Two bosons in a one-dimensional trap with a point barrier

Two identical bosons A of mass 1 move on a continuous line, each in a harmonic trap with ħ = ω = 1, at whose centre sits a fixed point barrier B. Pairs repel by gδ(x − x′), with g(AA) = 5 and g(AB) = 3. E is the second level of even parity.

Bounds are rounded outwards (lower ones down, upper ones up). Gaps come from the printed numbers.

In mass-scaled coordinates this is a plane oscillator, where a pair of reduced mass μ makes a δ line of strength γ = g√μ: 5√(1/2) = 3.5355 for AA and 3√1 = 3.0000 for AB. Each ordering fills a wedge of angle φ, with cos²φ = (1/2) × 1/1² = 1/2 (45.00°) for AAB and φ = 90° for ABA. Free levels are 1, 3, 3, 5, 5, 5, 7, 7, …, and hard cores on all three pairs give 1 + 180°/45.00° in AAB, so 3 ≤ E ≤ 5.

In the free states with (2, 0) and (0, 2) quanta along and across AA, √π V = 3.5355 × [[1, 0], [0, 1/2]] + 2 × 3.0000 × [[3/8, 3/8], [3/8, 3/8]] ≈ [[5.786, 2.250], [2.250, 4.018]], with eigenvalues 2.485 and 7.319, so first order estimates 3 + 2.485/√π = 4.402.

Weinstein weakens each line by letting it act on only n Hermite modes. With G their free resolvent, each negative eigenvalue of 1/γ + G(ε) is a level lifted above ε. Take ε = 3.14 and the mode exp(−x²/2), which leaves 2.64 for the motion across. On one line G = Γ(−1.07)/2Γ(−0.57) = −1.93081. Between lines √π G = Σⱼ C(2j, j) 4⁻ʲ cos²ʲφ/(2j + 1 − ε):
AA and AB: −1/2.14 − (1/4)/0.14 + (3/32)/1.86 + (5/128)/3.86 + (35/2048)/5.86 + …, so the whole series gives G = −1.23444
AB and the other AB: −1/2.14, so G = −0.26364.
On AA and the normalized sum of the AB modes (whose coupling to AA gains √2), 1/γ + G = [[0.28284 − 1.93081, −1.74576], [−1.74576, 0.33333 − 1.93081 − 0.26364]], with eigenvalues −3.50 and −0.0055. Of three free levels under 3.14, one can stay, so E ≥ 3.14. At 3.19, [[−1.107, −1.361], [−1.361, −1.314]] lifts one of three, too few.

Rayleigh–Ritz with polynomials in each wedge's polar coordinates gives upper bounds. Gaps are relative to the shift from 3, about 1.02.
n | trial functions | lower | upper | gap | time
1 | hard cores | 3.14 | 5.00 | 182% | 50 ms
2 | 15 | 4.015 | 4.093 | 7.6% | 50 ms
4 | 45 | 4.01731 | 4.01811 | 0.078% | 60 ms
8 | 91 | 4.01784 | 4.01810 | 0.025% | 0.098 s
16 | 191 | 4.018016 | 4.018095 | 0.0077% | 0.19 s
32 | 305 | 4.018068 | 4.018095 | 0.0026% | 0.42 s
So 4.018068 ≤ E ≤ 4.018095. Eight modes give 3.000 without AA (whose trial ⟨V⟩ is 0.437) and 3.607 without AB (whose trial ⟨V⟩ is 0.204).

The same methods enclose the other low levels of this symmetry.
level | free | bounds (lower at n = 8) | all cores hard
lowest | 1 | [2.6430, 2.6442] | 1 + 180°/90.00° ≈ 3.000 in ABA
third | 3 | [4.5698, 4.5736] | 3 + 180°/90.00° ≈ 5.000 in ABA
fourth | 5 | [5.91463, 5.91539] | 3 + 180°/45.00° ≈ 7.000 in AAB
fifth | 5 | [6.45457, 6.45534] | 5 + 180°/90.00° ≈ 7.000 in ABA
sixth | 5 | [6.5119, 6.5191] | 1 + 540°/90.00° ≈ 7.000 in ABA

Scaling all couplings:
g(AA), g(AB) | lower at n = 16 | upper
0.5, 0.3 | 3.1330274 | 3.1330294
2.5, 1.5 | 3.599074 | 3.599140
10, 6 | 4.422347 | 4.422385
50, 30 | 4.8736371 | 4.8736435